¹⁸⁹Pb in the i13/2–p3/2–f5/2–p1/2 shell model with a Gaussian force, spin 5/2

¹⁸⁹Pb is modelled as seven neutrons outside an inert ¹⁸²Pb core, in the finite basis of the orbits 0i13/2, 2p3/2, 1f5/2 and 2p1/2 at ε = 0, 0.7, 1 and 1.6 MeV. They interact only through the force v exp(−r₁₂²/(0.6 b)²), for oscillator orbitals of length b, with v = −48 MeV in spin singlets and 24 MeV in triplets. Bound E, the lowest of the 1,723 levels with spin I = 5/2 and either parity.

Bounds are rounded outwards (lower ones down, upper ones up). Gaps come from the printed numbers.

Some diagonal elements of the interaction V, in MeV:
i13/2–i13/2, J = 0, 2, 4, 6, 8, 10, 12: −0.79, −0.18, −0.09, −0.05, −0.03, −0.01, −7×10⁻⁵
i13/2–p3/2, J = 5…8: −0.18, 0.04, −0.06, 0.08
i13/2–f5/2, J = 4…9: 0.17, 0.03, 0.04, −0.05, 0.02, −0.24
p3/2–p3/2, J = 0, 2: −0.66, −0.10
p3/2–f5/2, J = 1…4: 0.17, 0.03, 0.04, −0.19
f5/2–f5/2, J = 0, 2, 4: −0.48, −0.10, −0.03
Between J = 0 pairs in i13/2, p3/2, f5/2, p1/2, V ≈ [−0.79, −0.26, −0.47, −0.20; −0.26, −0.66, −0.31, −0.56; −0.47, −0.31, −0.48, −0.19; −0.20, −0.56, −0.19, −0.26].

Average over all determinants of (i13/2)⁷. Pair counts times means of the unrounded V are 21·(−0.0431) for i13/2–i13/2. With Σε = 0, this centroid, taken without regard to spin, is −0.91.

H is the sum over 21 pairs of V + (ε₁ + ε₂)/6, whose lowest eigenvalues are at least −1.372 (J = 0⁺), −0.462 (J = 2⁺), −0.441 (J = 0⁺) and −0.145 (J = 4⁺). So E ≥ 21·(−1.372) ≥ −28.82. By Sasaki's bound one pair state holds at most (7 − 1)/2 = 3 pairs, so filling the multiplets gives E ≥ 3·(−1.372) + 15·(−0.462) + 3·(−0.441) ≥ −12.37.

Minimizing ⟨H⟩ over two-body density matrices that obey necessary conditions gives a lower bound. Coupled to good angular momentum, the matrix has 67 entries, with ⟨I²⟩ = 35/4 (which fixes the spin only on average). D, Q and G require ⟨O†O⟩ ≥ 0 for O = aa, a†a† and a†a, and T1 and T2 require ⟨O†O + OO†⟩ ≥ 0 for a†a†a† and a†a†a, in blocks labelled by the rank and parity of O. Where a row's optimum clearly violates a block not yet imposed, one is named.
conditions | blocks, largest size | E ≥ | gap | violated eigenvalue | time
D | 15, 6 | −21.01 | 2477% | G(1⁺): −3.5 | 30 ms
DQ | 30, 6 | −20.68 | 2435% | G(1⁺): −2.5 | 60 ms
DG | 35, 9 | −3.02 | 171% | T2(7/2⁺): −0.15 | 80 ms
DQG | 50, 9 | −3.02 | 171% | T2(7/2⁺): −0.15 | 0.1 s
+T1 | 80, 16 | −3.02 | 171% | T2(7/2⁺): −0.089 | 0.2 s
+T2 | 115, 50 | −2.97 | 164% | – | 1 s
From above, diagonalization in the better parity sector (16,862 states, 1 s) gives −1.69. So −2.97 ≤ E ≤ −1.69 MeV, with the lower bound from the +T2 row, whose own certificate isn't printed. Gaps to that upper bound are shares of 0.78 MeV, the trial state's gain below the centroid.

In the trial state, the DQG certificate's squares make up its gap of 1.33 MeV (G 91%, D 9%). Of its 20 G blocks, these matter most. Listed, from unrounded values, are the lowest eigenvalue at the DQ optimum, the MeV lost if the block is dropped, its squares' value in the trial state, and the main transitions in its leading square.
block | eigenvalue | loss | value | transitions
(1⁺) | −2.50 | 1.6 | 0.44 | 45% f5/2→f5/2, 14% p1/2→p3/2, 14% p3/2→p3/2
(9⁺) | −0.26 | 0.21 | 0.001 | 100% i13/2→i13/2
(3⁺) | −2.50 | 0.098 | 0.29 | 45% f5/2→f5/2, 20% p1/2→f5/2, 13% p3/2→p3/2
(4⁻) | −0.57 | 0.022 | 0.16 | 89% f5/2→i13/2, 11% i13/2→f5/2
(5⁺) | −1.14 | 0.019 | 0.01 | 97% i13/2→i13/2

The orbits' occupations (uncertified), and the number of pairs in the fullest J = 0 state:
optimum | i13/2 | p3/2 | f5/2 | p1/2 | pairs
DQ | 2.63 | 2.00 | 1.37 | 1.00 | 16.19
DQG | 6.24 | 0.35 | 0.34 | 0.06 | 2.46
+T1 | 6.24 | 0.35 | 0.35 | 0.06 | 2.46
+T2 | 6.29 | 0.34 | 0.32 | 0.06 | 2.43
diagonalization | 5.52 | 0.26 | 1.17 | 0.05 | 2.23

With ⟨H⟩ ≤ −1.69 added, the last rung proves that the lowest state has, on average, 3.46 to 7.00 nucleons in i13/2, 0.00 to 2.72 in p3/2, 0.00 to 2.26 in f5/2 and 0.00 to 1.08 in p1/2.